Building a superpotential for a cored Dehnen halo, one function at a time

In the continuum in three dimensions, H = −½∇² + V(r) (ħ = 1, unit mass), with V(r) = −80(1 + 2r)/(1 + r)². Bound the lowest level E with ℓ = 2 and with ℓ = 4 by factorizing H. Errors are relative to the binding energy.

Bounds are rounded outwards (lower ones down, upper ones up). Errors come from the printed numbers, unless stated otherwise.

For ℓ = 2 and any φ(r), let A = d/dr − 3/r + φ. On reduced radial functions H = ½A†A + L, where L = V + ½(φ′ + 6φ/r − φ²), so E ≥ inf L (Barta), as A†A ≥ 0. If the solution of Au = 0 has a finite norm and energy, it gives the upper bound ⟨L⟩. Maximizing inf L is a convex problem. Of 27 candidate terms, each step adds the one that does best and can be rounded and proved in interval arithmetic, with near ties going to the shorter formula. A few of the others, picked by rank, are compared with it, using unrounded and uncertified optima. The tables give each step's bounds, L at a few radii, and the time to round and prove the lower bound. Errors are measured from the middle of the node count's interval.

1. Alone, r e^(−0.5r) leaves an error of 0.24%. Using r/√(1 + r²) instead would make it 3.7 times as large, and using r/(1 + r²) instead would make it 8.6 times as large. With φ = 7.6r e^(−0.5r), L = 26.6e^(−0.5r) − 1.9r e^(−0.5r) − 80/(1 + r)² − 160r/(1 + r)² − 28.88r²e^(−r) ≥ −55.7, tightest at r ≈ 0.85.
2. Adding r e^(−r²) removes 76% of the error. That gain would be 90% as large with r/(1 + r²), under 1% with 1/√r and under 1% with a constant. With φ = 8r e^(−0.5r) − 0.486r e^(−r²), L = 28e^(−0.5r) − 2r e^(−0.5r) − 80/(1 + r)² − 160r/(1 + r)² − 32r²e^(−r) − 1.701e^(−r²) + 0.486r²e^(−r²) + 3.888r²e^(−r(0.5 + r)) − 0.118098r²e^(−2r²) ≥ −55.599, tightest at r ≈ 0.44 and 1.0.
3. Adding r e^(−0.25r²) removes 43% of the error. That gain would be 80% as large with r/(1 + r²), 27% with 1/(2 + r) and 16% with 1/r. With φ = 9.3r e^(−0.5r) − 0.63r e^(−r²) − 0.923r e^(−0.25r²), φ′ = 4.65(2 − r)e^(−0.5r) + 0.63(2r² − 1)e^(−r²) + 0.4615(r² − 2)e^(−0.25r²) and L ≥ −55.585, tightest at r ≈ 0.61 and 1.1.
4. Adding r e^(−2r) removes 93% of the error. That gain would be 99.7% as large with r/√(1 + r²). With φ = 11.77r e^(−0.5r) − 0.19r e^(−r²) − 2.7957r e^(−0.25r²) − 1.4382r e^(−2r), φ′ = 5.885(2 − r)e^(−0.5r) + 0.19(2r² − 1)e^(−r²) + 1.39785(r² − 2)e^(−0.25r²) + 1.4382(2r − 1)e^(−2r) and L ≥ −55.5676, tightest at r ≈ 0.53, 0.91 and 1.5.

A validated node count gives −55.56631 < E < −55.56630.
step | lower | error | upper | error | L(0.3) | L(0.57) | L(0.8) | L(1.1) | L(2) | time
1 | −55.7 | 0.24% | u ∉ L² | – | −55.26 | −55.57 | −55.69 | −55.54 | −51.69 | 30 ms
2 | −55.599 | 0.059% | u ∉ L² | – | −55.538 | −55.584 | −55.578 | −55.589 | −52.83 | 80 ms
3 | −55.585 | 0.034% | u ∉ L² | – | −55.342 | −55.583 | −55.576 | −55.585 | −53.88 | 0.1 s
4 | −55.5676 | 0.0023% | u ∉ L² | – | −55.5291 | −55.5674 | −55.5672 | −55.5669 | −55.4708 | 0.3 s

Refitting without one term multiplies the final unrounded error by 67 (r e^(−0.5r)), 10 (r e^(−r²)), 21 (r e^(−0.25r²)) and 16 (r e^(−2r)). At step 4 the dual optimum (uncertified), the lowest-energy distribution that these terms can't rule out, puts probabilities 0.347, 0.597 and 0.056 at r ≈ 0.526, 0.925 and 1.46. Its ⟨r⟩ ≈ 0.817 and ⟨V⟩ ≈ −64.1 compare with the true 0.816 and −64.1.

For ℓ = 4, L = V + ½(φ′ + 10φ/r − φ²).

1. Alone, r e^(−0.5r) leaves an error of 0.59%. Using r/√(0.25 + r²) instead would make it 3.0 times as large, and using r e^(−0.25r²) instead would make it 3.5 times as large. With φ = 7r e^(−0.5r), L = 38.5e^(−0.5r) − 1.75r e^(−0.5r) − 80/(1 + r)² − 160r/(1 + r)² − 24.5r²e^(−r) ≥ −46.85, tightest at r ≈ 1.2.
2. Adding r/√(25 + r²) removes 76% of the error. That gain would be 97% as large with r e^(−0.2r). With φ = 5.6r e^(−0.5r) + 4.01r/√(25 + r²), L = 22.055/√(25 + r²) + 30.8e^(−0.5r) − 1.4r e^(−0.5r) − 80/(1 + r)² − 160r/(1 + r)² − 8.04005r²/(25 + r²) − 22.456r²e^(−0.5r)/√(25 + r²) − 2.005r²/(25 + r²)^(3/2) − 15.68r²e^(−r) ≥ −46.64, tightest at r ≈ 0.38 and 1.2. Here u = r⁵ exp(−4.01√(25 + r²) + 22.4e^(−0.5r) + 11.2r e^(−0.5r)).
3. Adding r e^(−0.25r²) removes 95% of the error. That gain would be 98% as large with r/√(4 + r²). With φ = 6.7r e^(−0.5r) + 4.55r/√(25 + r²) − 0.9868r e^(−0.25r²), φ′ = 3.35(2 − r)e^(−0.5r) + 113.75/(25 + r²)^(3/2) + 0.4934(r² − 2)e^(−0.25r²) and L ≥ −46.5774, tightest at r ≈ 0.94 and 1.5.

A validated node count gives −46.5744474 < E < −46.5744473.
step | lower | error | upper | error | L(0.5) | L(0.88) | L(1.2) | L(1.5) | L(2) | time
1 | −46.85 | 0.59% | u ∉ L² | – | −45.52 | −46.54 | −46.85 | −46.55 | −44.83 | 20 ms
2 | −46.64 | 0.14% | −46.5715 | 0.0063% | −46.611 | −46.581 | −46.639 | −46.558 | −45.833 | 0.1 s
3 | −46.5774 | 0.0063% | −46.574432 | 0.000033% | −46.5049 | −46.5771 | −46.5763 | −46.5773 | −46.5312 | 0.1 s

At step 3 the dual optimum (uncertified), the lowest-energy distribution that these terms can't rule out, puts probabilities 0.53 and 0.47 at r ≈ 0.911 and 1.48. Its ⟨r⟩ ≈ 1.18 and ⟨V⟩ ≈ −57.0 compare with the true 1.18 and −57.0.